Boundary terms in a cluster bound for the Hubbard model on the maple-leaf lattice at n = 1

Spin-½ electrons move on an infinite two-dimensional lattice with sites A, B, C, D, E and F in each cell. Each cell's bonds, with the far end's cell offset in brackets, are of three types:
  α: A–B, A–F, B–C, C–D, D–E, E–F
  β: A–D(1,0), B–E(0,1), F–C(1,−1)
  γ: A–E(1,0), B–D(1,0), B–F(0,1), C–E(0,1), A–C(1,−1), F–D(1,−1)
Each site has five bonds.

  H = −Σ_bonds t T_ij + Σ_sites U d_i,

with T_ij = Σ_σ (c†_iσ c_jσ + h.c.), n_i = n_i↑ + n_i↓ and d_i = n_i↑ n_i↓. Here t = 1 and U = 8. There is n = 1 electron per site, and e is the ground-state energy per site.

Take the cluster A00 B00 F01 D10, with sites numbered 1 to 4 in that order. Sites are named by position, so B10 is site B of cell (1,0). Which equalities between the means of equivalent operators raise its lower bound on e most, once the weights of H's own terms are optimized?

Bounds are rounded outwards (lower ones down, upper ones up). Gaps and percentages come from the printed numbers.

Averaging a ground state over the lattice's symmetries keeps its energy and gives equivalent terms equal means. All sites are equivalent. So if a cluster operator h has the same total coefficient, for each type of term, as one cell of H − μ Σ n_i, then 6e − 6μ = ⟨h⟩, which is at least the lowest level λ of h over all sectors of particle number and Sᶻ. Each bound has its own best μ, and a cluster's means refer to a mixture of the lowest states of h with the right density. The cluster has the bonds α 12, β 14, γ 23 24 34. Equal weights give
  h = −6 T_12 − 3 T_14 − 2(T_23 + T_24 + T_34) + 12(d_1 + d_2 + d_3 + d_4) − μ[1.5(n_1 + n_2 + n_3 + n_4)],
and e ≥ −1.5644 at μ ≈ 2.34. The largest sector has 36 states. Some of the means that should agree are (uncertified)
  d_1 0.136, d_2 0.133, d_3 0.034, d_4 0.066;
  T_23 0.111, T_24 0.217, T_34 0.905;
  n_1 0.985, n_2 0.985, n_3 1.000, n_4 1.030.
The optimized weights, at μ = 5.23, round to
  h = −6 T_12 − 3 T_14 − 1.99 T_23 − 3.4 T_24 − 0.61 T_34 + 17.12 d_1 + 28.11 d_2 + 0.02 d_3 + 2.75 d_4 − 11.82 n_1 − 17.5 n_2 + 0.13 n_3 − 2.19 n_4.
With 0, 1, 2, … electrons the lowest levels are about 0.00, −22.44, −37.54, −38.419, −38.422, −38.409, −36.64, −29.58, −14.76. The proved minimum gives e ≥ [−38.4222 + 5.23 × 6]/6 = −1.1737. A separate certificate, not shown, has less rounded coefficients, and its own minimum over all particle numbers gives −1.1724.

Upper bounds come from trial states. Uncorrelated sites, filled at random so as to minimize just the on-site terms, have energy 0. A Hartree–Fock state in a doubled cell (local spins up to 0.45, hardly any net spin) gives e ≤ −0.4437. Separate strips holding 13/15 of the bonds, in matrix-product states of bond dimension 120, give e ≤ −0.4587. A gap is the distance from a lower bound to −0.4587, relative to the energy 0.4587 gained over the uncorrelated sites.

If operators O₁ and O₂ are equivalent in the lattice, a multiple of O₁ − O₂ may be added to h, and the best one forces ⟨O₁⟩ = ⟨O₂⟩. We write S_i for the spin at i, X_ij = Σ_σ (c†_iσ c_jσ + h.c.) n_i,−σ, Y_ij = Σ_σ (c†_iσ c_jσ + h.c.)(n_i,−σ − n_j,−σ)², S_ij = ½ c†_i σ c_j + h.c. (σ being the Pauli matrices) and R_kij = c†_k↑ c†_k↓ (c_i↓ c_j↑ + c_j↓ c_i↑) + h.c. For the five types of operator whose means disagree most, among simple ones on up to three orbitals, imposing just the most violated relation gives
  S_3·S_24 − S_2·S_34, with mean 0.154: e ≥ −1.1659;
  Y_34 − Y_24, with mean 0.138: e ≥ −1.1668;
  X_42 − X_34, with mean 0.100: e ≥ −1.1705;
  S_2·S_4 − S_3·S_4, with mean 0.085: e ≥ −1.1719;
  X_41 − X_14, with mean 0.085: e ≥ −1.1677.
Each step below makes such trials and keeps the best, reoptimizing all coefficients. An arrow is a translation, and ~ another symmetry.
step | O₁ | O₂ | their sites | ⟨O₁⟩, ⟨O₂⟩ before | both after | lower bound | its rise as a share of the starting gap
1 | S_3·S_24 | S_2·S_34 | F01 B00 D10 ~ B00 F01 D10 | 0.014, −0.140 | −0.100 | −1.1659 | 0.9%
2 | X_41 | X_14 | D10 A00 ~ A00 D10 | 0.316, 0.206 | 0.274 | −1.1524 | 1.9%
3 | S_3·S_4 | S_2·S_3 | F01 D10 ~ B00 F01 | 0.086, −0.035 | −0.022 | −1.1452 | 1.0%
4 | X_43 | X_32 | D10 F01 ~ F01 B00 | 0.297, 0.202 | 0.196 | −1.1418 | 0.5%
5 | X_42 | X_23 | D10 B00 ~ B00 F01 | 0.319, 0.233 | 0.254 | −1.1310 | 1.5%
6 | R_423 | R_324 | D10 B00 F01 ~ F01 B00 D10 | 0.089, −0.045 | 0.032 | −1.1261 | 0.7%
7 | X_24 | X_32 | B00 D10 ~ F01 B00 | 0.245, 0.194 | 0.236 | −1.1230 | 0.4%
8 | n_3 T_24 | n_4 T_23 | F01 B00 D10 ~ D10 B00 F01 | 0.435, 0.346 | 0.361 | −1.1189 | 0.6%
9 | X_23 | X_34 | B00 F01 ~ F01 D10 | 0.252, 0.144 | 0.249 | −1.1151 | 0.5%
10 | Y_24 | Y_23 | B00 D10 ~ B00 F01 | 0.312, 0.282 | 0.296 | −1.1134 | 0.2%
11 | n_2 T_34 | n_4 T_23 | B00 F01 D10 ~ D10 B00 F01 | 0.383, 0.366 | 0.377 | −1.1128 | 0.1%
12 | d_3 T_24 | d_2 T_34 | F01 B00 D10 ~ B00 F01 D10 | 0.032, 0.018 | 0.020 | −1.1117 | 0.2%
13 | R_234 | R_324 | B00 F01 D10 ~ F01 B00 D10 | 0.039, 0.025 | 0.031 | −1.1110 | 0.1%
14 | n_1 d_4 | n_4 d_1 | A00 D10 ~ D10 A00 | 0.086, 0.079 | 0.082 | −1.1084 | 0.4%
15 | Y_24 | Y_34 | B00 D10 ~ F01 D10 | 0.292, 0.231 | 0.296 | −1.1078 | 0.1%

At step 2 the largest mismatch, 0.114 between n_2 S_3·S_4 and n_3 S_2·S_4, would have gained 0.0073, against 0.0135 for the one kept.

Optimizing the weights of H's terms imposes 8 relations and gives −1.1724. Whole families, with P_ij = c†_i↑ c†_i↓ c_j↓ c_j↑ + h.c., add to that:
family | more relations | lower bound | share of that gap closed
+ X_ij | 5 | −1.1361 | 5.1%
+ S_k·S_ij | 2 | −1.1543 | 2.5%
+ n_i d_j | 5 | −1.1612 | 1.6%
+ d_i d_j | 2 | −1.1643 | 1.1%
+ n_i n_j | 2 | −1.1664 | 0.8%
+ Y_ij | 2 | −1.1665 | 0.8%
+ d_k T_ij | 2 | −1.1681 | 0.6%
+ S_i·S_j | 2 | −1.1697 | 0.4%
+ n_k S_i·S_j | 2 | −1.1709 | 0.2%
+ n_k T_ij | 2 | −1.1710 | 0.2%
+ R_kij | 2 | −1.1718 | 0.1%
+ d_k S_i·S_j | 2 | −1.1719 | 0.1%
+ the families on up to two orbitals together | 20 | −1.1107 | 8.6%
+ the families on up to three orbitals together | 32 | −1.1016 | 10%
The first eight families' largest mismatches at the optimized weights are X_42 0.334 against X_34 0.234; S_3·S_24 0.014 against S_2·S_34 −0.140; n_3 d_2 0.081 against n_4 d_3 0.030; d_2 d_3 0.007 against d_2 d_4 0.001; n_2 n_3 0.965 against n_3 n_4 0.882; Y_34 0.449 against Y_24 0.311; d_3 T_24 0.061 against d_2 T_34 0.015; S_2·S_4 −0.023 against S_3·S_4 −0.108.
The family P_ij, with two relations, gains next to nothing alone and has no row. The last row took 0.2 s from a warm start, and the 15 chosen relations reach 91% of its gain over their starting point.

The gap 0.6429 of the best bound splits among the terms of H by the difference of their uncertified means:
term | coefficient per site | mean in the bound | in the best trial state | part of the gap
d_i | 8 | 0.10241 | 0.04963 | −0.4222
T_ij on α bonds | −1 | 1.32191 | 0.40298 | 0.9189
T_ij on β bonds | −0.5 | 0.37128 | 0.24626 | 0.0625
T_ij on γ bonds | −1 | 0.41326 | 0.32969 | 0.0836
These approximate parts add up to 0.6428.

Result: −1.1016 ≤ e ≤ −0.4587, a gap of 140%. The lower bound comes from adding the families on up to three orbitals together, by a separate certificate that is not shown. The best mean-field energy found, −0.4437, is too high by 0.0150 to 0.6579.